The best shape of cluster for the periodic Anderson model on the square bilayer at n = 1

Spin-½ electrons move on an infinite two-dimensional lattice with sites A and B in each cell. Each site i also has a second orbital, labelled i′. Each cell's bonds, with the far end's cell offset in brackets, are of two types:
  α: A–A(1,0), B–B(1,0), A–A(0,1), B–B(0,1), with t = 1
  β (between the layers): A–B, with t = 0.7
Each site has five bonds.

  H = −Σ_bonds t T_ij + Σ_sites [U₂ d_i′ + ε′ n_i′ − v T_ii′],

with T_ij = Σ_σ (c†_iσ c_jσ + h.c.), n_i = n_i↑ + n_i↓ and d_i = n_i↑ n_i↓. Here U₂ = 4, ε′ = −2 and v = 1. There is n = 1 electron per site, and e is the ground-state energy per site.

Which of these clusters of four sites gives the highest lower bound on e? Sites are named by position, so B10 is site B of cell (1,0).
  (a) A00 B00 A01 A11
  (b) A00 B00 A01 A10
  (c) A00 B00 A01 B10
  (d) A00 B00 A01 B01

Bounds are rounded outwards (lower ones down, upper ones up). Gaps come from the printed numbers.

Averaging a ground state over the lattice's symmetries keeps its energy and gives equivalent terms equal means. All sites are equivalent. So if a cluster operator h has the same total coefficient, for each type of term, as one cell of H − μ Σ (n_i + n_i′), then 2e − 2μ = ⟨h⟩, which is at least the lowest level λ of h over all sectors of particle number and Sᶻ. Each bound has its own best μ, and a cluster's means refer to a mixture of the lowest states of h with the right density. A cell has four α bonds and one β bond, so with the sites numbered as listed, equal weights are:
cluster | bonds | shape | weight of a bond (α, β) | of a site
(a) | α 13 34, β 12 | path | 2, 1 | 1/2
(b) | α 13 14, β 12 | star | 2, 1 | 1/2
(c) | α 13 24, β 12 | path | 2, 1 | 1/2
(d) | α 13 24, β 12 34 | 4-ring | 2, 1/2 | 1/2

Upper bounds come from trial states. Uncorrelated sites, filled at random so as to minimize just the on-site terms, have energy about −2.4142. A Hartree–Fock state in a doubled cell (local spins up to 0.26 per orbital, hardly any net spin) gives e ≤ −2.9192. Separate strips holding 3/5 of the bonds, in matrix-product states of bond dimension 50, give e ≤ −2.6876. A gap is the distance from a lower bound to −2.9192, relative to the energy −2.4142 + 2.9192 = 0.5050 gained over the uncorrelated sites.

Each bound is at its best μ. N lists the particle numbers in one optimal mixture, with uncertified probabilities.
cluster | equal weights | optimized weights | gap | N | seconds
(a) | −4.2590 | −4.0142 | 217% | 3 (0.005), 4 (0.991), others (0.004) | 30
(b) | −4.2359 | −3.8273 | 180% | 3 (0.019), 4 (0.964), 5 (0.016), others (0.001) | 12
(c) | −4.4747 | −4.4740 | 308% | 4 | 7
(d) | −4.4229 | −4.4229 | 298% | 4 | 3

Cluster (b) is best either way. More bonds do not settle it: (d) has 4, against 3 in (b). Reweighting helps (b) most, by 0.4086.

The weights of (c), at μ = −2.19, round to
  h = −1.07(T_11′ + T_22′)/2 − 0.93(T_33′ + T_44′)/2 − 4(T_13 + T_24)/2 − 0.7 T_12 + 4.28(d_1′ + d_2′)/2 + 3.72(d_3′ + d_4′)/2 + 0.26(n_1′ + n_2′)/2 + 0.12(n_3′ + n_4′)/2 + 2.28(n_1 + n_2)/2 + 2.1(n_3 + n_4)/2.
With 0, 1, 2, … electrons the lowest levels are about 0.00, −1.44, −2.88, −3.73, −4.568, −4.51, −4.43, −4.10, −3.74, −1.97, −0.15, 2.00, 4.16, 7.18, 10.21, 13.86, 17.52. The proved minimum gives e ≥ [−4.5680 − 2.19 × 2]/2 = −4.4740.

The weights of (a), at μ = −2.45, round to
  h = −0.71 T_11′ − 0.88 T_33′ − 0.41 T_44′ − 2.41 T_13 − 1.59 T_34 − 0.7 T_12 + 2.86 d_1′ + 3.74 d_3′ + 1.4 d_4′ + 0.45 n_1′ + 0.08 n_3′ + 0.37 n_4′ + 1.67 n_1 + 0.35 n_2 + 2.25 n_3 + 0.63 n_4.
The levels are about 0.00, −1.56, −3.100, −3.132, −3.132, −3.132, −3.127, −2.93, −2.47, −1.94, −0.89, 0.59, 2.52, 5.67, 9.25, 14.40, 19.60. The proved minimum gives e ≥ [−3.1320 − 2.45 × 2]/2 = −4.0160. A separate certificate, not shown, has less rounded coefficients, and its own minimum over all particle numbers gives −4.0142.

For (b), at μ = −2.22, h is the sum over rows of the coefficient times the average of the operators.
operators | equal share | mean at equal shares (uncertified) | optimized coefficient, rounded
T_ii′, total −2:
  T_11′ | 1/4 | 0.46 | −0.99
  T_22′ | 1/4 | 0.69 | 0
  T_33′, T_44′ | 1/2 | 0.57 | −1.01
d_i′, total 8:
  d_1′ | 1/4 | 0.0004 | 5.92
  d_2′ | 1/4 | 0.0004 | 0
  d_3′, d_4′ | 1/2 | 0.002 | 2.08
n_i′, total 0.44:
  n_1′ | 1/4 | 0.06 | −0.17
  n_2′ | 1/4 | 0.81 | 0
  n_3′, n_4′ | 1/2 | 0.47 | 0.61
n_i, total 4.44:
  n_1 | 1/4 | 0.95 | 2.82
  n_2 | 1/4 | 0.19 | 0
  n_3, n_4 | 1/2 | 0.52 | 1.62
The terms that leave no choice add −4(T_13 + T_14)/2 − 0.7 T_12.
The levels are about 0.00, −1.63, −3.216, −3.216, −3.216, −3.216, −3.216, −3.214, −3.183, −2.98, −2.28, −1.16, 0.37, 2.02, 6.13, 11.49, 17.76. The proved minimum gives e ≥ [−3.2162 − 2.22 × 2]/2 = −3.8281. A separate certificate with less rounded coefficients gives −3.8273. Equal weights let ⟨n_1⟩ exceed ⟨n_2⟩ by 0.76, and the optimum brings both to about 0.63.

The gap 0.9081 of (b) splits among the terms of H by the difference of their uncertified means:
term | coefficient per site | mean in the bound | in the best trial state | part of the gap
T_ii′ | −1 | 0.6755 | 0.7766 | −0.101
T_ij on α bonds | −2 | 1.1093 | 0.4841 | 1.250
T_ij on β bonds | −0.35 | 0.5570 | 0.3151 | 0.085
d_i′ | 4 | 0.0027 | 0.0079 | 0.021
n_i′ | −2 | 0.3745 | 0.5479 | −0.347

Two shapes can share H, each adding its own λ. Pairing (b) with (a) gains nothing at this precision. No other pair was tried.

Result: −3.8273 ≤ e ≤ −2.9192, a gap of 180%. The lower bound comes from the separate certificate for cluster (b).

With U₂ set to zero, the optimized bounds become (a) −4.0486, (b) −3.8584, (c) −4.4866 and (d) −4.4364, so the lead is unchanged.